A lower bound worked in full for ClCC, (3e, 3o)

The model geometry is Cs, with these bond lengths in Å: C1–C2 1.27; C2–Cl 1.62. Angle: Cl–C2–C1 163°. H is the Coulomb Hamiltonian of 3 electrons in the 3 natural orbitals of a ²A′ CASSCF/cc-pVDZ solution, with 13 inner orbitals (11 a′, 2 a″) kept full.

Orbitals (Cs labels; main atomic weights):
1 (a″): π(C1–C2); C2 2p 55%, C1 2p 42%
2 (a′): in-plane π(C1–C2); C2 2p 55%, C1 2p 35%
3 (a″): π*(C1–C2); C1 2p 56%, C2 2p 40%

With E_pq = Σ_σ a†_pσ a_qσ, and leaving out the constant energy of the nuclei and inner orbitals, H = Σ h_pq E_pq + ½ Σ (pq|rs)(E_pq E_rs − δ_qr E_ps). The integrals below, rounded to whole millihartrees (mEh), define this finite model, whose lower bounds say nothing about the continuum. Those not related to them by permutation symmetry are zero.
h₁₁ = −1335, h₂₂ = −1301, h₃₃ = −984, h₁₃ = 46
(11|11) = 480, (22|22) = 456, (33|33) = 515, (11|22) = 429, (11|33) = 483, (22|33) = 433
(12|12) = 19, (13|13) = 139, (23|23) = 13
(11|13) = −17, (12|23) = −3, (13|22) = −26, (13|33) = 2

Enclose its lowest doublet energy E by a trial state and a certificate short enough to check.

Energy bounds are rounded outwards (lower ones down, upper ones up), and floors on eigenvalues and the certificate's constant are rounded down. Gaps come from the printed energies.

The determinant Φ with occupations |210⟩ has E₀ = 2h₁₁ + h₂₂ + (11|11) + 2(11|22) − (12|12) = −2652. These orthogonal functions have its spin:
E₃₁²Φ/2, with coupling to Φ (13|13) = 139, lies −2h₁₁ + 2h₃₃ − (11|11) + (33|33) − 2(11|22) + 2(22|33) + (12|12) − (23|23) = 751 above it
On Φ and these, H − E₀ has the lower triangle [0; 139, 751]. The coefficients 1, −0.18 give E ≤ −2652 − 25.7076/1.0324 ≤ −2676.90. Full CI, which is numerically exact, gives E ≤ −2676.966, so the correlation energy E₀ − E is 24.966 mEh.

On 3 electrons, H is a sum over pairs of K = (h + h′)/2 + v, where h and h′ act on the pair's two electrons and v is their repulsion. A doublet has on average 1.5 singlet and 1.5 triplet pairs. Each costs at least K's lowest eigenvalue for its spin (the D condition). The normalized pair 11 has 2×(−1335)/2 + 480 = −855.0, and 12 has (−1335 − 1301)/2 + 429 ± 19. Here are K's blocks, as rounded lower triangles, each with a floor on its eigenvalues that was proved by exact elimination.
Singlet 11, 13, 22, 33: [−855.0; 8.5, −537.5; 19.0, −4.2, −845.0; 139.0, 35.4, 13.0, −469.0] ≥ −903.3
Singlet 12, 23: [−870.0; −6.0, −696.5] ≥ −870.3
Triplet 12: −908.0
Triplet 13: −815.5
Triplet 23: −722.5
So E ≥ −1.5×903.3 − 1.5×908.0 ≥ −2717.0, a gap of 160% of the correlation energy.

Holes give the Q condition. The full shell has the Fock elements F₁₁ = −1335 + 480 + 2×429 − 19 + 2×483 − 139 = 811, F₂₂ = −1301 + 456 + 2×429 − 19 + 2×433 − 13 = 847, F₃₃ = −984 + 515 + 2×483 − 139 + 2×433 − 13 = 1211 and F₁₃ = −18, and the energy tr(h + F) = −751. Its 3 holes have −F for h and the same repulsion, and form 1.5 singlet and 1.5 triplet pairs.
Singlet 11, 13, 22, 33: [−331.0; −11.3, −389.0; 19.0, −4.2, −391.0; 139.0, 15.6, 13.0, −696.0] ≥ −744.0
Singlet 12, 23: [−381.0; −20.0, −583.0] ≥ −585.0
Triplet 12, 23: [−419.0; 14.0, −609.0] ≥ −610.1
Triplet 13: −667.0
So E ≥ −751 − 1.5×744.0 − 1.5×667.0 = −2867.5, a gap of 763%.

Subtracting squares first does better. Let γ_pq = ⟨E_pq⟩ and Γ_pq,rs = Σ_στ ⟨a†_pσ a†_qτ a_sτ a_rσ⟩ = Γ_qp,sr = Γ_rs,pq in a real state, so that ⟨H⟩ = Σ h_pq γ_pq + ½ Σ (pr|qs) Γ_pq,rs. ‖B‖² is ⟨B†B⟩ summed over any spin components, P†_pq = a†_p↑a†_q↓ + a†_q↑a†_p↓ (one term if p = q), and σ_pq = a†_p σ a_q with Pauli's matrices.
s₁ = ‖σ₁₃ − 0.18σ₃₁ + 0.02σ₂₂ − 0.01σ₁₁‖² = 0.0975γ₁₁ + 0.0012γ₂₂ + 3γ₃₃ − 0.06γ₁₃ − 0.0003Γ₁₁,₁₁ + 0.0004Γ₁₂,₁₂ + 0.0008Γ₁₂,₂₁ − 2.0648Γ₁₃,₁₃ − 1.0324Γ₁₃,₃₁ − 0.0012Γ₂₂,₂₂ + 0.0492Γ₁₁,₁₃ + 1.08Γ₁₁,₃₃ − 0.0656Γ₁₂,₂₃ − 0.0328Γ₁₂,₃₂
s₂ = ‖P†₁₁ + 0.59P†₂₂ + 0.18P†₃₃‖² = 1.3805 − γ₁₁ − 0.3481γ₂₂ − 0.0324γ₃₃ + 0.5Γ₁₁,₁₁ + 0.17405Γ₂₂,₂₂ + 0.0162Γ₃₃,₃₃ + 0.59Γ₁₁,₂₂ + 0.18Γ₁₁,₃₃ + 0.1062Γ₂₂,₃₃
s₃ = ‖σ₁₁ − 0.06σ₂₂ + 0.01σ₁₃‖² = 3γ₁₁ + 0.0108γ₂₂ + 0.0003γ₃₃ + 0.06γ₁₃ − 3Γ₁₁,₁₁ + 0.12Γ₁₂,₁₂ + 0.24Γ₁₂,₂₁ − 0.0002Γ₁₃,₁₃ − 0.0001Γ₁₃,₃₁ − 0.0108Γ₂₂,₂₂ − 0.06Γ₁₁,₁₃ + 0.0024Γ₁₂,₂₃ + 0.0012Γ₁₂,₃₂
s₄ = ‖P†₂₂ − 0.57P†₁₁ − 0.1P†₃₃‖² = 1.3349 − 0.3249γ₁₁ − γ₂₂ − 0.01γ₃₃ + 0.16245Γ₁₁,₁₁ + 0.5Γ₂₂,₂₂ + 0.005Γ₃₃,₃₃ − 0.57Γ₁₁,₂₂ + 0.057Γ₁₁,₃₃ − 0.1Γ₂₂,₃₃

In ⟨H⟩ − 110.4s₁ − 45s₂ − 7s₃ − 17.3s₄, these coefficients change:
constant: −1.3805×45 − 1.3349×17.3 ≥ −85.22
γ₁₁: −1335 − 0.0975×110.4 + 45 − 3×7 + 0.3249×17.3 ≈ −1316.14
γ₂₂: −1301 − 0.0012×110.4 + 0.3481×45 − 0.0108×7 + 17.3 ≈ −1268.24
γ₃₃: −984 − 3×110.4 + 0.0324×45 − 0.0003×7 + 0.01×17.3 ≈ −1313.57
γ₁₃: 92 + 0.06×110.4 − 0.06×7 ≈ 98.2
Γ₁₁,₁₁: 240 + 0.0003×110.4 − 0.5×45 + 3×7 − 0.16245×17.3 ≈ 235.72
Γ₁₂,₁₂: 429 − 0.0004×110.4 − 0.12×7 ≈ 428.12
Γ₁₂,₂₁: 19 − 0.0008×110.4 − 0.24×7 ≈ 17.23
Γ₁₃,₁₃: 483 + 2.0648×110.4 + 0.0002×7 ≈ 710.96
Γ₁₃,₃₁: 139 + 1.0324×110.4 + 0.0001×7 ≈ 252.98
Γ₂₂,₂₂: 228 + 0.0012×110.4 − 0.17405×45 + 0.0108×7 − 0.5×17.3 ≈ 211.73
Γ₃₃,₃₃: 257.5 − 0.0162×45 − 0.005×17.3 ≈ 256.68
Γ₁₁,₁₃: −34 − 0.0492×110.4 + 0.06×7 ≈ −39.01
Γ₁₁,₂₂: 19 − 0.59×45 + 0.57×17.3 ≈ 2.31
Γ₁₁,₃₃: 139 − 1.08×110.4 − 0.18×45 − 0.057×17.3 ≈ 10.68
Γ₁₂,₂₃: −6 + 0.0656×110.4 − 0.0024×7 ≈ 1.23
Γ₁₂,₃₂: −52 + 0.0328×110.4 − 0.0012×7 ≈ −48.39
Γ₂₂,₃₃: 13 − 0.1062×45 + 0.1×17.3 ≈ 9.95
Sharing each, unrounded, among its equal moments gives new integrals, and a new K.
Singlet 11, 13, 22, 33: [−844.70; 7.13, −350.92; 2.31, −4.24, −844.79; 10.68, 37.55, 9.95, −800.20] ≥ −847.22
Singlet 12, 23: [−846.85; 0.97, −844.91] ≥ −847.26
Triplet 12, 23: [−881.31; 0.26, −870.91] ≥ −881.32
Triplet 13: at least −856.88
So E ≥ −85.22 − 1.5×847.26 − 1.5×881.32 = −2678.09, a gap of 4.5%, and with the short trial state −2678.09 ≤ E ≤ −2676.90.

What each square buys, with the weights optimized afresh each time:
square | E ≥ with those up to it | E ≥ with all but it
s₁ | −2687.4 | −2697.5
s₂ | −2681.8 | −2686.8
s₃ | −2678.1 | −2681.8
s₄ | −2678.0 | −2678.1

A semidefinite program over all squares of aa, a†a† and a†a (DQG) certifies −2677.043 (a gap of 0.31%, in 0.01 s). Adding T1 and T2′, the sums of two squares of cubic operators whose three-electron terms cancel, gives −2676.967 (exact but for rounding).